A particle in a dodecomino with one partition

· A B · · ·
· C D · · ·
E F G H I J
· K L · · ·

A to L are unit squares. A wall of zero thickness stands between A and B. Bound the lowest eigenvalue λ of the continuum −∇² in the lettered region, with ψ = 0 on its walls. Is the five-point finite-difference eigenvalue a bound here?

Bounds are rounded outwards (lower ones down, upper ones up). Gaps and percentages come from the printed bounds.

Enlarging the region lowers λ, so the enclosing 6×4 box gives λ ≥ π²(1/36 + 1/16) ≥ 0.8910. Rounding it into a disc of the same area 12 also lowers it (Faber–Krahn), so λ ≥ 2.4048²π/12 ≥ 1.514. Along a wall-to-wall chord of length ℓ, the kinetic energy is at least π²/ℓ² per unit probability. Summed over the axis-parallel chords through a point, 1/ℓ² is 1/36 + 1/16 = 13/144 in F and G; 1/16 + 1/4 = 5/16 in C, D, K and L; 1/36 + 1 = 37/36 in E, H, I and J; 1/16 + 1 = 17/16 in A and B. So λ ≥ 13π²/144 ≥ 0.8910.

The inscribed 2×3 rectangle CDFGKL gives λ ≤ 13π²/36 ≤ 3.565. A better trial state mixes the normalized ground states of four rectangles, each extended by zero: u₁ on CDFGKL (2×3, level 3.565), u₂ on EFGHIJ (6×1, level 10.15), u₃ on ACFK (1×4, level 10.49) and u₄ on BDGL (1×4, level 10.49). Where they overlap, (∫uᵢuⱼ, ∫∇uᵢ·∇uⱼ) is (0.444, 0.609) for u₁u₂; (0.534, 1.65) for u₁u₃ and u₁u₄; (0.211, 0.189) for u₂u₃; (0.289, 0.258) for u₂u₄. These are rounded to the safe side, and ψ = 20u₁ + 3u₂ + u₃ + u₄ has ∫ψ² ≥ 510 and ∫|∇ψ|² ≤ 1746.092, so λ ≤ 3.424.

Hersch's method gives each shared edge its own number p, and adds p∫ψ² over that edge to the energy on one side and −p∫ψ² on the other, which changes nothing in total. Each square then separates into intervals with these Robin coefficients at their ends (∞ at walls), and λ is at least the lowest square's level. The table gives each interval's two coefficients and its ground state, with rounded constants and coordinates measured within the square, and adds up the exact levels, each rounded down.

square | x ends: ground state | y ends: ground state | level ≥
A | (∞, ∞): sin(πx) | (−2.7, ∞): sinh(2.67(1−y)) | 9.869 − 7.153 = 2.716
B | (∞, ∞): sin(πx) | (−2.7, ∞): sinh(2.67(1−y)) | 9.869 − 7.153 = 2.716
C | (∞, 0): sin(πx/2) | (−0.6, 2.7): sin(0.529(1−y) + 0.19) | 2.467 + 0.280 = 2.747
D | (0, ∞): cos(πx/2) | (−0.6, 2.7): sin(0.529(1−y) + 0.19) | 2.467 + 0.280 = 2.747
E | (∞, −2.7): sinh(2.67x) | (∞, ∞): sin(πy) | −7.153 + 9.869 = 2.716
F | (2.7, 0): cos(1.16(1−x)) | (0.9, 0.6): cos(1.15y − 0.67) | 1.354 + 1.315 = 2.669
G | (0, 2.6): cos(1.15x) | (0.9, 0.6): cos(1.15y − 0.67) | 1.330 + 1.315 = 2.645
H | (−2.6, 2.6): exp(−2.6x) | (∞, ∞): sin(πy) | −6.760 + 9.869 = 3.109
I | (−2.6, 2.7): sinh(2.60(1−x) + 2.0) | (∞, ∞): sin(πy) | −6.758 + 9.869 = 3.111
J | (−2.7, ∞): sinh(2.67(1−x)) | (∞, ∞): sin(πy) | −7.153 + 9.869 = 2.716
K | (∞, 0): sin(πx/2) | (∞, −0.9): sin(0.542y) | 2.467 + 0.294 = 2.761
L | (0, ∞): cos(πx/2) | (∞, −0.9): sin(0.542y) | 2.467 + 0.294 = 2.761

Hence λ ≥ 2.645, set by G. Subdividing tightens this. Each row below uses the optimal p on its grid for the lower bound, and Rayleigh–Ritz with piecewise biquadratic functions for the upper one. Graded parts grow as 1:3:5:… from both ends.

parts per side | numbers p | functions | lower | upper | gap/upper | time
1 | 13 | 27 | 2.701 | 3.007 | 10% | 6 ms
2 equal | 74 | 149 | 2.757 | 2.963 | 7.0% | 10 ms
4 equal | 340 | 681 | 2.834 | 2.941 | 3.6% | 30 ms
8 equal | 1448 | 2897 | 2.880 | 2.932 | 1.8% | 0.1 s
8 graded | 1448 | 2897 | 2.903 | 2.926 | 0.79% | 90 ms
16 graded | 5968 | 11937 | 2.9178 | 2.9246 | 0.23% | 0.5 s

The certificate's 2.645 closes 80% of the gap between Faber–Krahn's 1.514 and the upper bound 2.9246.

On a box, the five-point Laplacian always underestimates λ. On this region it gives, in floating point:

spacing | inner points | eigenvalue | verdict
1/2 | 27 | 3.1016 | too high
1/3 | 76 | 3.0618 | too high
1/4 | 149 | 3.0306 | too high
1/6 | 367 | 2.9946 | too high
1/8 | 681 | 2.9758 | too high
1/12 | 1597 | 2.9569 | too high
1/16 | 2897 | 2.9478 | too high
1/24 | 6649 | 2.9390 | too high

So it is not a lower bound here.